Is the CCSD density matrix that of any state? SiF⁺ at 2.7 Å, (10e, 8o)

The bond is stretched from 1.57 to 2.7 Å. H is the Coulomb Hamiltonian of 10 electrons in the 8 natural orbitals of a ¹A₁ CASSCF/cc-pVDZ solution, with 6 inner orbitals (4 a₁, 1 b₁, 1 b₂) kept full. This finite model is defined by its integrals in double precision, and its lower bounds say nothing about the continuum.

Orbitals (C2v labels; main atomic weights; outer means beyond the valence shells):
1 (a₁): F 2sσ
2 (a₁): Si 3sσ
3 (b₁), 4 (b₂): F 2pπ
5 (a₁): σ; F 2p 62%, Si 3p 38%
6 (a₁): σ*; Si 3p 59%, F 2p 38%
7 (b₁), 8 (b₂): outer F pπ

The determinant Φ with occupations |22222000⟩ lies at −387.8448 hartree. E is H's lowest singlet eigenvalue, in millihartree (mEh) from there, and −E will be called the correlation energy. Which positivity conditions do the CCSD moments break, and does that take the CCSD energy below E?

Energy bounds are rounded outwards (lower ones down, upper ones up), and the Hartree–Fock, MP2, CCSD and CCSD(T) energies towards E. The bounds' gaps, and the percentages that follow, come from the printed numbers.

⟨H⟩ is linear in the one- and two-electron density matrices (the moments), so its minimum under conditions that every state obeys is a lower bound, here certified in interval arithmetic. The minimizing moments are called the optimum. With annihilators a, occupations n = a†a and their total N, ⟨B†B⟩ ≥ 0 for any linear combination B of monomials aa (D), a†a† (Q) or a†a (G). For aaa (T1) or a†aa (T2), the three-electron terms cancel in ⟨B†B + BB†⟩ ≥ 0. The moments are spin-invariant, and obey the sum rules ⟨X(N − 10)⟩ = ⟨XS_z⟩ = 0 for X = 1 or a†a.

Full CI (328 ¹A₁ functions) gives a state Ψ with the leading weights |22222000⟩ 0.836, |22220200⟩ 0.147, |22112011⟩ 0.0038, |22121110⟩ 0.0026, |22211101⟩ 0.0026, |22022020⟩ 0.0021. Ψ proves E ≤ −158.098 and is numerically exact, so a lower bound's gap to that is its own slack. MP2, CCSD (iterated from the CISD amplitudes) and CCSD(T) are floating-point values for the same H, on the restricted Hartree–Fock solution that Φ relaxes to. Its HOMO–LUMO gap is 0.40 hartree. In mEh from Φ, it lies at −5.346, MP2 at −143.319, CCSD at −156.067 and CCSD(T) at −157.820.

The CCSD moments are symmetrized matrix elements between its left (Λ) and right states. They obey the sum rules and give its energy, but since the two states differ, squares need not be positive. Like the optima, they are uncertified. In this selection, n with no arrow counts both spins, and S is an orbital's spin.
rounded mean of | Ψ | CCSD | DQG+T1+T2 | DQG
n₁ | 1.999 | 1.999 | 1.999 | 1.999
n₂ | 1.998 | 1.998 | 1.998 | 1.997
n₃, n₄ | 1.987 | 1.988 | 1.987 | 1.980
n₅ | 1.697 | 1.699 | 1.698 | 1.700
n₆ | 0.306 | 0.304 | 0.305 | 0.315
n₇, n₈ | 0.013 | 0.012 | 0.013 | 0.014
a†₆↑a†₆↓a₅↓a₅↑ | −0.354 | −0.354 | −0.354 | −0.350
a†₇↑a†₇↓a₃↓a₃↑ | −0.051 | −0.051 | −0.051 | −0.054
a†₆↑a†₆↓a₂↓a₂↑ | −0.028 | −0.027 | −0.029 | −0.033
S₃·S₇ | −0.005 | −0.005 | −0.005 | −0.006

An eigenvalue is the least value of a condition's mean square over B with coefficients of norm 1. For the CCSD moments:
condition | eigenvalue | its operator B
D | −0.00009 | 0.68 a₇↓a₇↑ + 0.68 a₈↓a₈↑ − 0.25 a₆↓a₆↑ − 0.10 a₅↓a₅↑ + …
Q | −0.00016 | 0.81 a†₅↑a†₅↓ − 0.34 a†₃↑a†₃↓ − 0.34 a†₄↑a†₄↓ + 0.33 a†₆↑a†₆↓ + …
G | −0.00060 | 0.44 a†₃↑a₇↑ + 0.44 a†₃↓a₇↓ − 0.44 a†₄↑a₈↑ − 0.44 a†₄↓a₈↓ − 0.31 a†₅↑a₆↑ + …
T1 | −0.00008 | 0.70 a₈↑a₆↓a₂↑ − 0.65 a₈↓a₆↑a₂↑ − 0.20 a₈↑a₆↓a₁↑ + 0.20 a₈↓a₆↑a₁↑ + …
T2 | −0.00081 | 0.52 n₆↓a₅↑ − 0.49 a†₅↓a₆↓a₆↑ − 0.43 n₅↓a₅↑ + 0.41 n₆↑a₅↑ + 0.12 n₇↓a₅↑ + …

CCSD violates D, for example on orbitals 3 [F 2pπ], 5 [σ], 6 [σ*] and 7 [outer F pπ]. Take B₁ = a₅↑a₃↑ and B₂ = a₇↑a₆↑.
rounded mean of | Ψ | CCSD
B₁†B₁ = n₃↑n₅↑ | 0.843409 | 0.843445
B₂†B₂ = n₆↑n₇↑ | 0.001514 | 0.000323
B₁†B₂ = a†₃↑a†₅↑a₇↑a₆↑ | 0.019410 | 0.017211
In the last column the cross term's size exceeds the Cauchy–Schwarz limit √(0.843445×0.000323) = 0.016506. For B = B₁ − 42B₂, ⟨B†B⟩ = 0.843445 + 1764×0.000323 − 84×0.017211 = −0.032507, against 1.883665 in Ψ.

CCSD violates Q, for example on orbitals 5 [σ] and 6 [σ*]. Take B₁ = a†₆↑a†₆↓ and B₂ = a†₅↑a†₅↓.
rounded mean of | Ψ | CCSD
B₁†B₁ = (1−n₆↑)(1−n₆↓) = 1 − n₆↑ − n₆↓ + n₆↑n₆↓ | 0.84448 | 0.84566
B₂†B₂ = (1−n₅↑)(1−n₅↓) = 1 − n₅↑ − n₅↓ + n₅↑n₅↓ | 0.14878 | 0.14824
B₁†B₂ = a₆↓a₆↑a†₅↑a†₅↓ = a†₅↑a†₅↓a₆↓a₆↑ | −0.35417 | −0.35419
In the last column the cross term's size exceeds the Cauchy–Schwarz limit √(0.84566×0.14824) = 0.35406. For B = 5B₁ + 12B₂, ⟨B†B⟩ = 25×0.84566 + 144×0.14824 − 120×0.35419 = −0.01474, against 0.03592 in Ψ.

CCSD violates G, for example on orbitals 3 [F 2pπ], 5 [σ], 6 [σ*] and 7 [outer F pπ]. Take B₁ = a†₆↑a₃↓ and B₂ = a†₅↑a₇↓.
rounded mean of | Ψ | CCSD
B₁†B₁ = n₃↓(1−n₆↑) = n₃↓ − n₃↓n₆↑ | 0.84261 | 0.84280
B₂†B₂ = (1−n₅↑)n₇↓ = n₇↓ − n₅↑n₇↓ | 0.00195 | 0.00077
B₁†B₂ = a†₃↓a₆↑a†₅↑a₇↓ = a†₃↓a†₅↑a₇↓a₆↑ | 0.02811 | 0.02610
In the last column the cross term's size exceeds the Cauchy–Schwarz limit √(0.84280×0.00077) = 0.02547. For B = B₁ − 29B₂, ⟨B†B⟩ = 0.84280 + 841×0.00077 − 58×0.02610 = −0.02343, against 0.85218 in Ψ.

CCSD violates T1, for example on orbitals 2 [Si 3sσ], 3 [F 2pπ], 5 [σ], 6 [σ*] and 7 [outer F pπ]. Take B₁ = a₅↑a₃↑a₂↑ and B₂ = a₇↑a₆↑a₂↑ (braces are anticommutators).
rounded mean of | Ψ | CCSD
{B₁†, B₁} = n₂↑n₃↑n₅↑ + (1−n₂↑)(1−n₃↑)(1−n₅↑) = 1 − n₂↑ − n₃↑ − n₅↑ + n₂↑n₃↑ + n₂↑n₅↑ + n₃↑n₅↑ | 0.842408 | 0.842595
{B₂†, B₂} = n₂↑n₆↑n₇↑ + (1−n₂↑)(1−n₆↑)(1−n₇↑) | 0.001499 | 0.000326
{B₁†, B₂} = [n₂↑ + (1−n₂↑)]a†₃↑a†₅↑a₇↑a₆↑ = a†₃↑a†₅↑a₇↑a₆↑ | 0.019410 | 0.017211
In the last column the cross term's size exceeds the Cauchy–Schwarz limit √(0.842595×0.000326) = 0.016574. For B = B₁ − 42B₂, ⟨B†B + BB†⟩ = 0.842595 + 1764×0.000326 − 84×0.017211 = −0.028065, against 1.856204 in Ψ.

CCSD violates T2, for example on orbitals 2 [Si 3sσ], 3 [F 2pπ], 5 [σ], 6 [σ*] and 7 [outer F pπ]. Take B₁ = a†₇↓a₅↑a₂↑, B₂ = a†₆↓a₃↑a₂↑ and B₃ = a†₃↓a₆↑a₂↑.
rounded mean of | Ψ | CCSD
{B₁†, B₁} = n₂↑n₅↑(1−n₇↓) + (1−n₂↑)(1−n₅↑)n₇↓ = n₇↓ + n₂↑n₅↑ − n₂↑n₇↓ − n₅↑n₇↓ | 0.842928 | 0.843096
{B₂†, B₂} = n₂↑n₃↑(1−n₆↓) + (1−n₂↑)(1−n₃↑)n₆↓ | 0.842616 | 0.842782
{B₃†, B₃} = n₂↑(1−n₃↓)n₆↑ + (1−n₂↑)n₃↓(1−n₆↑) | 0.002075 | 0.000900
{B₁†, B₂} = −[n₂↑ + (1−n₂↑)]a†₅↑a†₆↓a₇↓a₃↑ = −a†₅↑a†₆↓a₇↓a₃↑ | 0.000395 | 0.000377
{B₁†, B₃} = [n₂↑ + (1−n₂↑)]a†₃↓a†₅↑a₇↓a₆↑ = a†₃↓a†₅↑a₇↓a₆↑ | 0.028114 | 0.026101
{B₂†, B₃} = −[n₂↑ + (1−n₂↑)]a†₃↑a†₃↓a₆↓a₆↑ = −a†₃↑a†₃↓a₆↓a₆↑ | 0.010164 | 0.010193
For B = 2B₁ + B₂ − 64B₃, the last column gives ⟨B†B + BB†⟩ = 4×0.843096 + 0.842782 + 4096×0.000900 + 4×0.000377 − 256×0.026101 − 128×0.010193 = −0.083486, against 4.216932 in Ψ.

The lower bounds L are:
conditions | L | gap over −E | seconds
DQ | −612.052 | 287% | 0.1
DQG | −163.026 | 3.1% | 0.2
DQG+T1 | −161.381 | 2.1% | 0.7
DQG+T1+T2 | −158.273 | 0.11% | 2.9
Each comes with an identity ⟨H⟩ − L = a sum of squares, which holds for any moments that obey the sum rules. Split by condition, the certificates found give, in mEh:
certificate | moments | D | Q | G | T1 | T2 | rounding | ⟨H⟩ − L
DQ | Ψ | 149.354 | 304.599 | – | – | – | 0.001 | 453.954
DQ | CCSD | 146.631 | 309.354 | – | – | – | 0.000 | 455.985
DQG | Ψ | 0.856 | 0.874 | 3.196 | – | – | 0.002 | 4.928
DQG | CCSD | 0.841 | 0.873 | 5.245 | – | – | 0.000 | 6.959
DQG+T1 | Ψ | 0.089 | 0.508 | 1.531 | 1.154 | – | 0.001 | 3.283
DQG+T1 | CCSD | 0.005 | 0.808 | 3.623 | 0.877 | – | 0.001 | 5.314
DQG+T1+T2 | Ψ | 0.000 | 0.002 | 0.035 | 0.000 | 0.136 | 0.002 | 0.175
DQG+T1+T2 | CCSD | 0.000 | 0.046 | 0.343 | 0.000 | 1.816 | 0.001 | 2.206

CCSD is at least 2.031 mEh above E (about 1.3% of −E), although no state has its moments. CCSD(T) is at least 0.278 mEh above E (about 0.18% of −E). MP2 is at least 14.779 mEh above E (about 9.3% of −E).